Lowest level of a dodecomino with free and repulsive walls

· A B C ·
D E F G H
I J K L ·

In the union of these 12 unit squares, a particle has the energy ∫|∇ψ|² + ∮αψ², so that ∂ψ/∂n + αψ = 0 on the boundary. Here α = 0.5 along the right of C; and α = 0 (free, or Neumann) on every other wall. Bound the lowest eigenvalue λ, in the continuum. How does λ respond to a change of one wall?

Bounds are rounded outwards (lower ones down, upper ones up). Gaps come from the printed bounds.

A constant ψ gives λ ≤ (0.5×1)/12 = 1/24. Along a straight run of squares, the energy per unit probability is at least the lowest level of an interval with the same length and end coefficients.

direction | runs | length | α at the ends | level ≥
along x | ABC | 3 | 0, 0.5 | 0.1085
along x | DEFGH | 5 | 0, 0 | 0
along x | IJKL | 4 | 0, 0 | 0
along y | AEJ, BFK, CGL | 3 | 0, 0 | 0
along y | DI | 2 | 0, 0 | 0
along y | H | 1 | 0, 0 | 0

No square's two runs are cheaper than D's, so slicing gives only λ ≥ 0.

From above, try a piecewise bilinear ψ with these corner values:

 · 19 18 17 12  ·
20 19 19 17 15 17
20 20 19 18 17 16
20 20 19 18 18  ·

Summed over A to L, ∫|∇ψ|² = (4 + 16 + 96 + 4 + 4 + 16 + 28 + 12 + 0 + 6 + 6 + 4)/6 = 98/3 and ∫ψ² = (12658 + 11350 + 8418 + 14044 + 13342 + 11998 + 10114 + 9510 + 14400 + 13692 + 12324 + 11344)/36 = 71597/18. The integral of ψ² is 183 where α = 0.5. So λ ≤ 2235/71597 ≤ 0.03122.

Hersch's method gives each shared edge its own number p, and adds p∫ψ² over that edge to the energy on one side and −p∫ψ² on the other, which changes nothing in total. Each square then separates into intervals with these Robin coefficients at their ends (α at walls), and λ is at least the lowest square's level. The table gives each interval's two coefficients and its ground state, with rounded constants and coordinates measured within the square, and adds up the exact levels, each rounded down.

square | x ends: ground state | y ends: ground state | level ≥
A | (0, 0.061): cos(0.244x) | (−0.031, 0): cosh(0.177(1−y)) | 0.0597 − 0.0314 = 0.0283
B | (−0.061, 0.143): cos(0.267x + 0.22) | (−0.043, 0): cosh(0.209(1−y)) | 0.0713 − 0.0437 = 0.0276
C | (−0.143, 0.5): cos(0.505x + 0.28) | (−0.211, 0): cosh(0.476(1−y)) | 0.2546 − 0.2268 = 0.0278
D | (0, 0.034): cos(0.183x) | (−0.006, 0): cosh(0.0775(1−y)) | 0.0336 − 0.0061 = 0.0275
E | (−0.034, 0.048): cos(0.111x + 0.30) | (−0.015, 0.031): cos(0.124y + 0.12) | 0.0123 + 0.0154 = 0.0277
F | (−0.048, 0.08): cos(0.167x + 0.28) | (−0.041, 0.043): sin(0.0154(1−y) + 0.34) | 0.0278 + 0.0002 = 0.0280
G | (−0.08, −0.028): cosh(0.331(1−x) − 0.085) | (−0.054, 0.211): cos(0.372y + 0.14) | −0.1097 + 0.1383 = 0.0286
H | (0.028, 0): cos(0.167(1−x)) | (0, 0): 1 | 0.0277
I | (0, 0.022): cos(0.148x) | (0, 0.006): cos(0.0774y) | 0.0218 + 0.0059 = 0.0277
J | (−0.022, 0.036): cos(0.115x + 0.19) | (0, 0.015): cos(0.122y) | 0.0131 + 0.0149 = 0.0280
K | (−0.036, 0.025): cosh(0.109(1−x) + 0.23) | (0, 0.041): cos(0.201y) | −0.0120 + 0.0404 = 0.0284
L | (−0.025, 0): cosh(0.159(1−x)) | (0, 0.054): cos(0.230y) | −0.0253 + 0.0530 = 0.0277

Hence λ ≥ 0.0275, set by D. Subdividing tightens this. Each row below uses the optimal p on its grid for the lower bound, and Rayleigh–Ritz with piecewise biquadratic functions for the upper one. Graded parts grow as 1:3:5:… from both ends.

parts per side | numbers p | functions | lower | upper | gap/upper | time
1 | 16 | 65 | 0.0280 | 0.0295 | 5.1% | 9 ms
2 equal | 80 | 225 | 0.02871 | 0.02933 | 2.1% | 30 ms
4 graded | 352 | 833 | 0.02906 | 0.02924 | 0.62% | 40 ms
8 graded | 1472 | 3201 | 0.029176 | 0.029224 | 0.16% | 0.1 s
16 graded | 6016 | 12545 | 0.029208 | 0.029221 | 0.044% | 0.7 s

With a single wall changed, the same two methods give these enclosures of λ, for six of the ten walls.

wall | α | lower | upper
right of H | 0 → ∞ | 0.07368 | 0.07373
top of D | 0 → ∞ | 0.1489 | 0.1530
right of L | 0 → ∞ | 0.1244 | 0.1264
top of H | 0 → ∞ | 0.0944 | 0.0964
left of DI | 0 → ∞ | 0.1455 | 0.1457
top of ABC | 0 → ∞ | 0.1986 | 0.1989